Sum-rule bounds on the Van Vleck susceptibility of phosphonium

Phosphonium, PH₄⁺, is a regular tetrahedron with twofold axes x, y and z. It has P–H = 1.41 Å. Ĥ is the Coulomb Hamiltonian of 8 electrons (10 more are frozen) in 8 orbitals: 3a₁² 2t₂⁶ of Hartree–Fock (RHF) in aug-cc-pVDZ, and the 4 virtual combinations spanning their coupled response to a magnetic field along z. Its rounded integrals define a finite-basis problem, not the continuum one. Energies are in Eh, with totals counted from E(RHF) = −342.787 Eh. The Fock levels are 3a₁ −1.172 (63% on P), 2t₂ −0.830 (54% on H), v₁ 0.007, v₂ 0.111 and v₃ 0.651. Percentages are uncertified weights of orbitals on sets of like atoms and, below, of vectors in excitations i → a of the RHF determinant (only the largest are listed).

ψ is the lowest of 468 ¹A states (in D₂). An excited state n, at ω above it, has strength s = |⟨n|L_z|ψ⟩|², with the electrons' angular momentum taken about the centre of nuclear charge. Bound ξ_zz = ½Σs/ω in atomic units, from the sums m_k = Σsωᵏ, which are expectation values in ψ, and a sharp floor under ω. Bounds are rounded outwards. Widths are taken from the printed bounds; other table entries, intermediate steps and diagnostics use unrounded values.

L_z takes ψ into 432 excited ¹B₁ states, as 60% 2t₂ → v₁, 30% 2t₂ → v₂ and 8.7% 3a₁ → v₃. The lowest (95% 2t₂ → v₁) has ω ≥ Δ = 0.519. Both ψ and Δ come from an untimed diagonalization, and are then verified. The sums are m₀ = 4.67484, m₁ = 2.85296, m₂ = 2.03899 and m₃ = 1.85711. Putting every ω at Δ gives Unsöld's ξ_zz ≤ ½m₀/Δ = 2.3374/0.519 ≈ 4.51. The mean is a₁ = m₁/m₀ = 0.61028, so by convexity ξ_zz ≥ 2.3374/0.61028 ≈ 3.83. With the variance b₁² = m₂/m₀ − a₁² ≈ 0.06372, the worst case is a 2×2 matrix with elements a₁, b₁ and a* that has one level at Δ. That needs a* = 0.519 + 0.06372/(0.61028 − 0.519) ≈ 1.217, so ξ_zz ≤ 2.3374/(0.61028 − 0.06372/1.217) ≈ 4.19. From m₃ the true element is a₂ ≈ 1.447, and 2.3374/(0.61028 − 0.06372/1.447) ≈ 4.127 is a lower bound again. In general the sums through m_2k fix k Lanczos steps, and ξ_zz = ½m₀/(a₁ − b₁²/(a₂ − b₂²/…)). As the derivatives of 1/ω alternate in sign, this is too low when cut off after a_k (Gauss), and too high when closed by the a* that puts a pole at Δ (Radau):
k | a_k | b_k | a* | ξ_zz ≥ | ≤ | width/middle
1 | 0.6103 | 0.2524 | 1.217 | 3.83 | 4.19 | 9.0%
2 | 1.447 | 0.2614 | 0.8165 | 4.127 | 4.148 | 0.51%
3 | 1.525 | 0.7784 | 1.375 | 4.1382 | 4.1427 | 0.11%
4 | 1.720 | 0.7632 | 2.205 | 4.14150 | 4.14233 | 0.020%

The 4 steps take 0.9 ms. At k = 2, Gauss puts the rounded strengths 4.339 at 0.540 and 0.336 at 1.517, and Radau 3.795 at 0.519, 0.620 at 0.756 and 0.259 at 1.599. The uncertified spectrum's main lines are 3.51 at 0.519 (95% 2t₂ → v₁), 0.829 at 0.640 (93% 2t₂ → v₂) and 0.149 at 1.424 (31% 3a₁ 2t₂ → v₁²). Radau's pole at Δ gives 88% of its bound, and the real level 82% of ξ_zz. The upper side has 28% of the unrounded slack.

For comparison, coupled Hartree–Fock with all electrons and all of aug-cc-pVDZ gives ξ_zz = 4.25 (uncertified). Adding the diamagnetic term −¼⟨Σ(x² + y²)⟩ = −8.80215 of all electrons to the last row puts the magnetizability along z, in this space and about this origin, in [−4.661, −4.659].

Changing P–H from 1.41 Å, with new orbitals:
P–H | Δ | m₀ | a₁ | b₁ | ξ_zz at k = 1 | at k = 4
1.20 Å | 0.589 | 4.253 | 0.6929 | 0.294 | [3.06, 3.37] | [3.32923, 3.32984]
1.60 Å | 0.459 | 4.991 | 0.5410 | 0.217 | [4.61, 5.04] | [4.9699, 4.9712]
1.90 Å | 0.374 | 5.487 | 0.4482 | 0.176 | [6.12, 6.71] | [6.5926, 6.5947]
2.30 Å | 0.271 | 6.258 | 0.3591 | 0.154 | [8.71, 9.94] | [9.7187, 9.7247]

So ξ_zz rises at each step from 1.20 Å to 2.30 Å.